Bounds from closed walks for the Hubbard model on the square tube at n = 1

Spin-½ electrons move on an infinite one-dimensional lattice with sites A, B, C and D in each cell. Each cell's bonds, with the far end's cell offset in brackets, are of two types:
  α (legs): A–A(1), B–B(1), C–C(1), D–D(1), with t = 1
  β (rungs): A–B, A–D, B–C, C–D, with t = 0.5
Each site has four bonds.

  H = −Σ_bonds t T_ij + Σ_sites U d_i,

with T_ij = Σ_σ (c†_iσ c_jσ + h.c.), n_i = n_i↑ + n_i↓ and d_i = n_i↑ n_i↓. Here U = 3. There is n = 1 electron per site, and e is the ground-state energy per site. What do closed walks prove about e and ⟨d⟩?

Bounds are rounded outwards (lower ones down, upper ones up), and a tiny safety margin can shift even round values. Gaps come from the printed bounds, as does the percentage after “at least”, which is rounded down.

The Langer–Mattis bound. The lattice is bipartite, so averaging over particle–hole conjugation makes every ⟨n_iσ⟩ = ½. Then b_iσ = (2n_i,−σ − 1)c_iσ has {b, b†} = 1 and ⟨{c, b†}⟩ = 0, so c and b obey Pauli's principle as two orbitals would. Since d = (c†b + b†c)/4 + n_σ/2, H is quadratic in them apart from U/4 per site, and a level ε of the hopping matrix gives the block [[ε, 0.375], [0.375, 0]] for each spin. Filling the negative levels gives
  e ≥ 0.75 − avg √(ε² + 0.5625),
where avg is the mean over that matrix's spectrum. The Fermi sea in a staggered magnetic field ±Δ has ⟨d_i⟩ = ¼ − m_i², m_i being its staggered shift of ⟨n_i↑⟩. With |U|m² ≥ 2Δm − Δ²/|U|,
  e ≤ 0.75 + Δ²/3 − avg √(ε² + Δ²).

At wave number k the levels solve ε⁴ + (8 cos k)ε³ + (11 + 12 cos 2k)ε² + (20 cos k + 8 cos 3k)ε + 4 + 6 cos 2k + 2 cos 4k = 0. Let w count the walks of j steps to each site, weighted by the product of their t. Then Σw², averaged over the start, is M_2j = avg ε^2j.
  From A (and likewise B, C and D), by j:
    1: 1 on A(−1), A(1); 0.5 on B, D. Σw² = 2.5.
    2: 2.5 on A; 1 on A(−2), B(−1), D(−1), B(1), D(1), A(2); 0.5 on C. Σw² = 12.5.
    3: 4.5 on A(−1), A(1); 3.5 on B, D; 1.5 on B(−2), D(−2), C(−1), C(1), B(2), D(2); 1 on A(−3), A(3). Σw² = 80.5.
    4: 12.5 on A; 8 on B(−1), D(−1), B(1), D(1); 7 on A(−2), A(2); 6.5 on C; 3 on C(−2), C(2); 2 on B(−3), D(−3), B(3), D(3); 1 on A(−4), A(4). Σw² = 588.5.
    5: 27.5 on A(−1), A(1); 25.5 on B, D; 17.5 on C(−1), C(1); 15 on B(−2), D(−2), B(2), D(2); 10 on A(−3), A(3); 5 on C(−3), C(3); 2.5 on B(−4), D(−4), B(4), D(4); 1 on A(−5), A(5). Σw² = 4602.5.
    6: 80.5 on A; 63 on 4 sites; 60.5 on C; 52.5 on A(−2), A(2); 37.5 on C(−2), C(2); 25 on 4 sites; 13.5 on A(−4), A(4); 7.5 on C(−4), C(4); 3 on 4 sites; 1 on A(−6), A(6). Σw² = 37356.5.
So M_2 = 2.5, M_4 = 12.5, M_6 = 80.5, M_8 = 588.5, M_10 = 4602.5 and M_12 = 37356.5.

In x = ε², the square root has negative even derivatives and positive odd ones. So Gauss's quadrature overestimates its mean, and Radau's, with an extra node at x = 0, underestimates it.
  One Gauss node, at M_2: e ≥ 0.75 − √(2.5 + 0.5625) ≥ −1.0000.
  One Radau node, at M_4/M_2 = 5 with weight M_2²/M_4 = 0.5, and Δ = 1.1: 0.75 + 121/300 − (0.5) × 1.1 − (0.5)√(5 + 1.21) gives e ≤ −0.6426.
More nodes are zeros of the orthogonal polynomials P_(j+1) = εP_j − a_j P_(j−1), with a_j = 2.5, 2.5, 2.88, 184/75, 1105/552, 13235/7176. Each sum is of weight × square root, and its bound is certified from unrounded values.
  Gauss, to M_6: 25x² − 197x + 180 = 0 at 1.05494 and 6.82506; 0.74956 × 1.27179 + 0.25044 × 2.71801 ≈ 1.63398, so e ≥ −0.8840.
  Radau, to M_8, Δ = 0.97: 15x² − 155x + 292 = 0 at 2.47821 and 7.85512; 0.31507 × 0.97000 + 0.53566 × 1.84908 + 0.14927 × 2.96581 ≈ 1.73880, so e ≤ −0.6751.
  Gauss, to M_10: 552x³ − 6809x² + 19453x − 7956 = 0 at 0.48954, 3.54845 and 8.29715; 0.51619 × 1.02569 + 0.37209 × 2.02755 + 0.11172 × 2.97652 ≈ 1.61642, so e ≥ −0.8665.
  Radau, to M_12, Δ = 0.94: 117x³ − 1659x² + 6353x − 5887 = 0 at 1.368508, 4.340766 and 8.470212; 0.224817 × 0.940000 + 0.425138 × 1.500703 + 0.253486 × 2.285687 + 0.096559 × 3.058400 ≈ 1.724040, so e ≤ −0.6795.
Walks of 16 steps give −0.8640 ≤ e ≤ −0.6802, and of 24 or 32 steps give −0.8630 ≤ e ≤ −0.6804, in <0.1 s. By Radau's rule the lower formula is at most −0.8629.

Anderson's bound instead spreads one cell of H − μN over equivalent terms of an operator h on the sites A0 B0 A1 B1 C1 B2, numbered from 1, and takes its lowest level over all particle numbers. Sites are named by position, so B1 is site B of cell 1. The best weights, at μ = 1.5, round to
  h = −0.05 T_13 − 2 T_24 − 1.95 T_46 − 0.09 T_12 − 0.99 T_34 − 0.92 T_45 + 0.15 d_1 + 0.53 d_2 − 0.03 d_3 + 10.8 d_4 − 0.03 d_5 + 0.58 d_6 − 0.07 n_1 − 0.27 n_2 + 0.01 n_3 − 5.4 n_4 + 0.02 n_5 − 0.29 n_6.
With 0, 1, 2, … electrons the lowest levels are about 0.00, −6.85, −9.67, −9.88, −9.983, −9.994, −9.996, −9.991, −9.983, −9.87, −9.67, −6.85, 0.00. The proved minimum gives e ≥ [−9.9965 + 1.5 × 4]/4 ≥ −0.9992. A separate certificate, not shown, has less rounded coefficients, and its own minimum over all particle numbers gives −0.9976.
Below, U varies, and the best bounds' gap is relative to |upper bound|.
U | Langer–Mattis | cluster | upper bound | gap
0.75 | −1.1933 | −1.4048 | −1.1611 | 2.8%
1.5 | −1.0617 | −1.2501 | −0.9796 | 8.4%
3 | −0.8630 | −0.9976 | −0.6804 | 27%
6 | −0.6130 | −0.6504 | −0.3913 | 57%
12 | −0.3729 | −0.3371 | −0.2048 | 65%
The cluster is better at U = 12. At large U the two formulas tend to −5/|U| and −2.5/|U|.

At U = 3, a matrix-product state of bond dimension 100 improves the upper bound to −0.6910, so at least 5% of the gap between the two 32-step bounds lies on the upper side. Thus −0.8630 ≤ e ≤ −0.6910. The lower bound comes from walks of 32 steps, by a separate certificate that is not shown. Since e is concave in U with slope ⟨d⟩, the chord to U = 12 gives ⟨d⟩ ≥ (−0.3371 + 0.6910)/9 ≥ 0.039, and that to U = 0 gives ⟨d⟩ ≤ (−0.6910 + 1.3594)/3 ≤ 0.223. The bound −1.3594 at U = 0 is from the same Gauss rule. Uncertified, the lower formula's slope is 0.111, and the best trial state has 0.117.